The second electron miniband of a CdZnSe/ZnSe superlattice with four layers in 16 nm

At zero in-plane momentum, an electron's envelope u(z) has H = −(d/dz) p (d/dz) + V, with p = (38.1/m) meV nm² for a relative mass m. These model layers repeat without end:

layer | material | d (nm) | V (meV) | m
1 | ZnSe | 1.2 | 250 | 0.16
2 | Cd0.3Zn0.7Se | 7 | 0 | 0.14
3 | ZnSe | 0.8 | 250 | 0.16
4 | Cd0.3Zn0.7Se | 7 | 0 | 0.14

Enclose miniband 2 for all Bloch vectors, in meV.

All bounds are rounded outwards (lower ones down, upper ones up). Widths, gaps and percentages come from the printed bounds.

A free (Neumann) cut lets u jump, so it can only lower the levels. A hard (Dirichlet) one forces u = 0, and can only raise them. Neither leaves any dependence on the Bloch vector. Cutting all four interfaces leaves boxes with levels V + p(jπ/d)², from j = 0 if free and j = 1 if hard. Here p ≈ 238.1, 272, 238.1, 272 and pπ²/d² ≈ 1632, 54.8, 3672, 54.8. Rounded outwards, the free levels start 0, 0, 54 and the hard ones 55, 55, 220.

Cutting through the middles of layers 1 and 3 leaves two wells.

between layers | lowest free levels ≥ | lowest hard levels ≤
1 and 3 | 20.0, 90.2 | 41.6, 166.3
3 and 1 | 20.0, 90.2 | 41.6, 166.3

Sorted, these put miniband 2 in [20.0, 41.6] and miniband 3 above 90.2, which proves a gap between them.

Each level is certified by a count. A layer's solution with end values u and w gives ⟨H − E⟩ = a(u² + w²) − 2buw, where q = √(|E − V|/p), a = pq cot qd and b = pq/sin qd (hyperbolic if E < V). Adding these forms gives an exact Schur complement, a cyclic matrix in which neighbouring interfaces couple by −b (the last by +b if u is antiperiodic). So the levels below E number Σ ⌊qd/π⌋, over layers with E > V, plus that matrix's negative pivots (Wittrick–Williams).

By Floquet theory the bottom of miniband 2 is the second antiperiodic level. At E = 30.4, with p and q unrounded in the later columns:

layer | E − V | q | qd | a | b
1 | −219.6 | 0.9603 | 1.152 | 279.37 | 160.48
2 | 30.4 | 0.3342 | 2.340 | −87.98 | 126.55
3 | −219.6 | 0.9603 | 0.768 | 354.03 | 270.27
4 | 30.4 | 0.3342 | 2.340 | −87.98 | 126.55

From the interface before layer 1, the diagonal is 191.39, 191.39, 266.05, 266.05 and the corner entry 126.55. These rounded entries have pivots 191, 56.8, −15.8, 57.4, of the same signs as the exact ones, so the count is 0 + 1 = 1 and the bottom is above 30.4.

The top of miniband 2 is the second periodic level. At E = 41.6:

layer | E − V | q | qd | a | b
1 | −208.4 | 0.9355 | 1.123 | 275.54 | 162.16
2 | 41.6 | 0.3910 | 2.737 | −248.35 | 270.18
3 | −208.4 | 0.9355 | 0.748 | 351.26 | 271.58
4 | 41.6 | 0.3910 | 2.737 | −248.35 | 270.18

From the interface before layer 1, the diagonal is 27.19, 27.19, 102.91, 102.91 and the corner entry −270.18. These rounded entries have pivots 27.2, −940, 181, −22.7, of the same signs as the exact ones, so the count is 0 + 2 = 2 and the top is below 41.6.

Bisecting on the same count gives the levels for each choice of cut:

cut at | bottom ≥ | top ≤ | excess over the last row's width | time
every interface | 0 | 55 | 398% | –
every barrier | 20.0 | 41.6 | 95% | 0.2 s
middle of layer 1 only | 30.48 | 41.53 | none to these digits | 60 ms on average
middle of layer 2 only | 28.6 | 90.0 | 456% | –
middle of layer 3 only | 26.1 | 41.6 | 40% | –
middle of layer 4 only | 28.6 | 90.0 | 456% | –
no cut | 30.48 | 41.53 | – | 39 ms

With no cut, the bottom is also at most 30.49 and the top at least 41.52, so the width lies in [11.03, 11.05]. Miniband 1 ends in [26.19, 26.20], so the gap below lies in [4.28, 4.30]. Miniband 3 starts in [90.28, 90.29], so the gap above lies in [48.75, 48.77].